The third D level of four bosons on a centre of charge 18, by projecting the repulsion

Four identical spinless bosons of unit mass and charge −1 move around a fixed charge Z = 18. In the continuum and in atomic units, H = Σᵢ(pᵢ²/2 − 18/rᵢ) + Σᵢ<ⱼ 1/rᵢⱼ. The sector D has L = 2 and even parity, with multiplets at E₁ ≤ E₂ ≤ …. Enclose E₃.

Bounds and ranges are rounded outwards (lower ends down, upper ends up), with the blocks' levels rounded down. The shares kept and each step's gap come from the printed numbers.

Without repulsion the orbitals lie at −162/n², and D begins with 1s³3d at −504; 1s³4d at −496.125; 1s³5d at −492.48; 1s³6d at −490.5. So E₃ ≥ −492.48. As Z → ∞ the third level becomes 1s³5d. The hydrogenic Slater integrals of 1s³5d, in units of Z, are F⁰ = 5/8 for 1s²; F⁰ = 402821/10077696, G² = 99875/272097792 for 1s5d.

For a projector P on pair functions, Cauchy–Schwarz gives 1/r₁₂ ≥ P(P r₁₂ P)⁻¹P (Bazley). With a single function this replaces ⟨1/r₁₂⟩ by 1/⟨r₁₂⟩. At Z = 18 the six pairs of 1s³5d D are:
pair | number | ⟨1/r₁₂⟩ | ⟨r₁₂⟩ | share kept
1s² S | 3 | F⁰ = 11.25 | 0.1215 | 73%
1s5d D | 3 | F⁰ + G²/5 = 0.7208 | 1.919 | 72%
Summed over pairs, that keeps 26.3 of a repulsion of 35.9.

Let P cover all pairs from 1s, 3d–5d, so that a boson outside this set feels no repulsion. Lower all omitted orbitals of each l to the first of them, written for instance ≥6d (Fox). This comparison Hamiltonian splits into blocks. The inner block, with all four in the set, has 110 states, starting at −474.053, −468.536 and −465.956. The others have infinitely degenerate levels. Here are the lowest few, one for each symmetry of the core, which is named by its largest component:
1s³ S + ≥6d: −461.315 − 162/36 ≥ −465.815
1s² S + ≥2p, ≥2p: −315.772 − 162/4 − 162/4 ≥ −396.772
No such block undercuts −465.956, so E₃ ≥ −465.956.

Next we add hydrogenic shells or compact orbitals r^(l+j) exp(−36r), j = 0, 1, …, whose one-boson levels are also replaced by lower bounds. Compact (1,1) means one s and one p in all. At each step E₃ lies above the lesser of the two block columns, and below full CI in the same orbitals, all verified in interval arithmetic. Gaps are relative to 35.004, the best CI energy's rise above −492.48, and times leave out the integrals and the other moves.
step | added | states | inner block's third level | lowest other block | CI | gap | seconds | other moves tried, and their gaps
1 | 1s, 3d–5d | 110 | −465.956 | S + ≥6d at −465.815 | −455.970 | 29% | 0.2 | –
2 | compact (1,1) | 203 | −460.274 | S + ≥6d at −460.132 | −456.282 | 11% | 0.07 | 6d: 27%
3 | compact (2,2,1) | 785 | −458.883 | S + ≥6d at −458.741 | −456.635 | 6.4% | 3.4 | 6d: 9.4%
4 | 6d | 1392 | −458.865 | S + ≥7d at −457.548 | −457.316 | 4.4% | 0.2 | compact (3,3,2,1): 4.9%; 4f: 6.4%
5 | compact (3,3,2,1) | 4669 | −458.456 | S + ≥7d at −457.145 | −457.427 | 2.9% | 1.4 | 7d: 4.3%; 4f: 4.4%
6 | compact (5,4,3,2) | 13547 | −458.266 | S + ≥7d at −456.965 | −457.460 | 2.3% | 2.0 | 7d: 2.8%; 4f: 2.9%
7 | compact (7,6,5,4,3) | 95798 | −458.056 | S + ≥7d at −456.778 | −457.476 | 1.7% | 23 | 7d: 2.2%; 4f: 2.3%
Thus −458.056 ≤ E₃ ≤ −457.476, from step 7.

These diagnostics are uncertified, and use unrounded values. The last CI state's repulsion of 33.9 comes mainly from the pair symmetries below. The fourth column is the share that the projection misses in each step's own CI state. The last is how far the third inner level, whichever state that then is, falls if this symmetry's repulsion is dropped.
symmetry | pairs | repulsion | missed at steps 1–7 | fall
S | 3.00 | 32.1 | 27%, 6.7%, 3.3%, 3.3%, 2.4%, 1.9%, 1.3% | 32.5
D | 3.00 | 1.78 | 29%, 29%, 26%, 7.3%, 5.6%, 4.0%, 1.8% | 1.89
In all 0.45 is missed, 93% of it in S pairs, against a last gap of 0.580. Traces aside, the CI state (in brackets, the inner block's) has 3.000 (3.000) s and 1.000 (1.000) d bosons, and in unscreened orbitals it includes 63% (79%) 1s³5d, 29% (13%) 1s³6d, 6.2% (5.3%) 1s³4d and 0.84% (0.61%) 1s³3d.

The D continuum starts at the lowest S level of three bosons, which a separate calculation puts in [−453.06, −453.05]. So E₃ is bound by 4.41 to 5.01. Step 7's other eigenvalues put E₁ in [−466.050, −465.518] and E₂ in [−460.583, −460.029]. With the inner block's next level in place of its third, the lower bound on E₄ first clears −457.476 at step 5, with −457.145, and reaches −456.778 at step 7, which proves E₄ − E₃ ≥ 0.698.

Beyond first order, Δ = E₃ + (38/25)Z² − 1.99513Z lies in [−1.489, −0.908]. Projection and CI at other charges give:
Z = 6 (1s, 3d–9d, 4f + 14 compact): E₃ in [−43.889, −43.724], Δ in [−1.140, −0.974]
Z = 10 (1s, 3d–7d + 25 compact): E₃ in [−133.251, −133.025], Δ in [−1.203, −0.976]